Casimir inequalities for a spin-(1, 1, ½) Heisenberg strip with three sites, three squares and six pentagons per cell

Each cell n ∈ ℤ has spins aₙ, bₙ and cₙ of lengths 1, 1 and ½ (ħ = 1), and

H = Σₙ [aₙ·bₙ + 4 (aₙ·cₙ + cₙ·aₙ₊₂) + 2 (aₙ·bₙ₊₁ + bₙ·aₙ₊₁ + cₙ·cₙ₊₁)].

Bound the ground-state energy per cell, e, in exact rationals by adding angular momenta.

Bounds and percentage ranges are rounded outwards (lower ends down, upper ends up), but a fraction's decimal after ≈ is rounded to the nearest. The gap and percentages come from the printed bounds.

Averaged over n, let x = ⟨aₙ·bₙ⟩, y = ⟨aₙ·cₙ + cₙ·aₙ₊₂⟩/2, z = ⟨aₙ·bₙ₊₁ + bₙ·aₙ₊₁⟩/2 and u = ⟨cₙ·cₙ₊₁⟩, so that e = x + 8y + 4z + 2u. A block here is two groups of spins, with one coupling inside each and one between them. The pairs in a group of total length A add up to [A(A + 1) − Σs(s + 1)]/2, and groups of lengths A ≥ B have a scalar product in [−B(A + 1), AB]. A block's lowest level, averaged over its images under the lattice's symmetries, is a linear inequality on the means, and a linear program combines these.

Single bonds give x ≥ −2, y ≥ −1, z ≥ −2 and u ≥ −3/4, so e ≥ −2 − 8 − 8 − 3/2 = −39/2 = −19.5.

Blocks of three spins:
- b₁·(a₁ + a₂) ≥ −1×(2 + 1), so x + z ≥ −3 (the last optimum had −4).
- c₁·(a₁ + a₃) ≥ −½×(2 + 1), so y ≥ −3/4 (was −1).
- c₂·(c₁ + a₂) ≥ −½×(3/2 + 1), so y + u ≥ −5/4 (was −7/4).
- b₂·(a₁ + a₃) ≥ −1×(2 + 1), so z ≥ −3/2 (was −2).
Then e = (x + z) + 6y + 2(y + u) + 3z ≥ −3 − 9/2 − 5/2 − 9/2 = −29/2 = −14.5. An optimal point is x = −3/2, y = −3/4, z = −3/2, u = −1/2.

Blocks of four spins:
- b₂·(a₁ + a₂ + a₃) ≥ −1×(3 + 1), so x + 2z ≥ −4 (was −9/2).
- a₂·(b₁ + c₂ + b₃) ≥ −1×(5/2 + 1), so y + 2z ≥ −7/2 (was −15/4).
- c₁·(a₁ + c₂ + a₃) ≥ −½×(5/2 + 1), so 2y + u ≥ −7/4 (was −2).
Then e = (x + 2z) + 3y + (y + 2z) + 2(2y + u) ≥ −4 − 9/4 − 7/2 − 7/2 = −53/4 = −13.25. An optimal point is x = −5/4, y = −3/4, z = −11/8, u = −1/4.

Blocks of five spins:
- a₂·(b₁ + b₂ + c₂ + b₃) ≥ −1×(7/2 + 1), so x + y + 2z ≥ −9/2 (was −19/4).
- a₃·(c₁ + b₂ + c₃ + b₄) ≥ −1×(3 + 1), so y + z ≥ −2 (was −17/8).
Then e = (x + y + 2z) + y + 2(y + z) + 2(2y + u) ≥ −9/2 − 3/4 − 4 − 7/2 = −51/4 = −12.75. An optimal point is x = −5/4, y = −3/4, z = −5/4, u = −1/4.

Blocks of six spins:
- a₃·(c₁ + b₂ + b₃ + c₃ + b₄) ≥ −1×(4 + 1), so x + 2y + 2z ≥ −5 (was −21/4).
Then e = (x + 2y + 2z) + 2(y + z) + 2(2y + u) ≥ −5 − 4 − 7/2 = −25/2 = −12.5. An optimal point is x = −1, y = −3/4, z = −5/4, u = −1/4.

Bring in the uncoupled p = ⟨bₙ·cₙ + cₙ·bₙ₊₂⟩/2, q = ⟨cₙ·bₙ₊₁⟩, r = ⟨bₙ·cₙ₊₁ + cₙ·bₙ₊₃⟩/2 and t = ⟨cₙ·cₙ₊₂⟩, which must cancel in the end:
- With c₁ + a₃ of length ½ or 3/2, (c₁ + a₃)·(b₂ + b₃ + c₃ + b₄) + 3 c₁·a₃ is at least −9/4 − 3 = −21/4 or −27/4 + 3/2 = −21/4, so x + 4y + 2z + p + q + r + t ≥ −21/4.
- With c₁ + c₂ + c₃ of length ½ or 3/2, −3 b₂·(c₁ + c₂ + c₃) + 2 (c₁·c₂ + c₁·c₃ + c₂·c₃) is at least −3/2 − 3/2 = −3 or −9/2 + 3/2 = −3, so 4u − 3p − 3q − 3r + 2t ≥ −3.
- c₁·c₃ ≤ ½×½, so t ≤ 1/4.
Then e = (x + 4y + 2z + p + q + r + t) + (2/3)y + 2(y + z) + (2/3)(2y + u) + (1/3)(4u − 3p − 3q − 3r + 2t) − (5/3)t ≥ −21/4 − 1/2 − 4 − 7/6 − 1 − 5/12 = −37/3 ≈ −12.3333. An optimal point is x = −5/6, y = −3/4, z = −5/4, u = −1/4, p = 1/6, q = 1/3, r = 1/3, t = 1/4.

All two-group blocks of up to six among nine consecutive spins (ordered a₁, b₁, c₁, a₂, …), with 18 unknowns, give e ≥ −11.7512 from 14 inequalities, a separate certificate that is not printed. The uncoupled p, q, r and t were picked with hindsight, by trying subsets of the means in this program's certificate.

From above, take products of blocks in which two groups at full length are coupled to their least total spin. The projection theorem gives the moments, and a bond between blocks has their product. Periods of 1, 2 and 3 cells were searched.
- Single spins, repeated every cell: point a₁ up and b₁, c₁ down. Then x = −1, y = −1/2, z = −1 and u = 1/4, so e ≤ −17/2 = −8.5.
- Pairs: nothing lower was found.
- Up to four spins, repeated every three cells: couple c₁ + b₂ + c₃ (spin 2) with a₃ to total spin 1, pointing down, so that, for example, ⟨b₂·a₃⟩ = −3/2, ⟨c₁·a₃⟩ = −3/4, ⟨bᶻ₂⟩ = −3/4, ⟨cᶻ₁⟩ = −3/8 and ⟨aᶻ₃⟩ = 1/2; couple a₂ + a₄ (spin 2) with c₂ to total spin 3/2, pointing up, so that, for example, ⟨a₂·c₂⟩ = −3/4, ⟨aᶻ₂⟩ = 9/10 and ⟨cᶻ₂⟩ = −3/10; point b₁, b₃ down. Then x = (−9/10 − 27/40 − 1/2)/3 = −83/120, y = (−2×27/80 − 4×3/4)/6 = −49/80, z = (−3×9/10 − 3/2 − 27/40 − 1/2)/6 = −43/48 and u = (2×9/80 + 9/64)/3 = 39/320, so e ≤ −1429/160 ≈ −8.9313.

Numerically, weighted clusters of 9 spins certify e ≥ −11.515 (0.3 s for the best cluster tried), and a matrix-product state of bond dimension 32 certifies e ≤ −10.877 (2 s). The gap between the rational bounds −11.7512 (from all two-group blocks) and −1429/160 is 2.81995, about 26% of |e| ≈ 10.877. By the numerical bounds, the rational lower bound's own error is 8 to 32% of that gap.

The matrix-product state has x = −0.8616, y = −0.6917, z = −1.1768, u = 0.1124, p = 0.3448, q = 0.4658, r = 0.4076 and t = 0.2010 (uncertified). Its excess over −37/3, which includes its own error, is the sum of each inequality's slack times its multiplier:

inequality | slack | multiplier | product
x + 4y + 2z + p + q + r + t ≥ −21/4 | 0.6872 | 1 | 0.6872
y ≥ −3/4 | 0.0583 | 2/3 | 0.0389
y + z ≥ −2 | 0.1315 | 2 | 0.2630
2y + u ≥ −7/4 | 0.4790 | 2/3 | 0.3193
4u − 3p − 3q − 3r + 2t ≥ −3 | 0.1970 | 1/3 | 0.0657
t ≤ 1/4 | 0.0490 | 5/3 | 0.0817

These products, from the rounded means, add up to 1.4558.

With coupling J on the z and u bonds, e = x + 8y + 2Jz + Ju. Keep to coupled pairs. Other blocks then matter too:
- a₃·(c₁ + b₃ + c₃) ≥ −1×(2 + 1), so x + 2y ≥ −3.
- c₂·(c₁ + a₂ + c₃ + a₄) ≥ −½×(3 + 1), so y + u ≥ −1.
- c₂·(c₁ + c₃) ≥ −½×(1 + 1), so u ≥ −1/2.

J | optimal x, y, z, u | e ≥
0 to 1 | −3/2, −3/4, −1, −1/4 | −15/2 − (9/4)J
1 to 8/3 | −1, −3/4, −5/4, −1/4 | −7 − (11/4)J
8/3 to 16 | −1, −1/2, −3/2, −1/2 | −5 − (7/2)J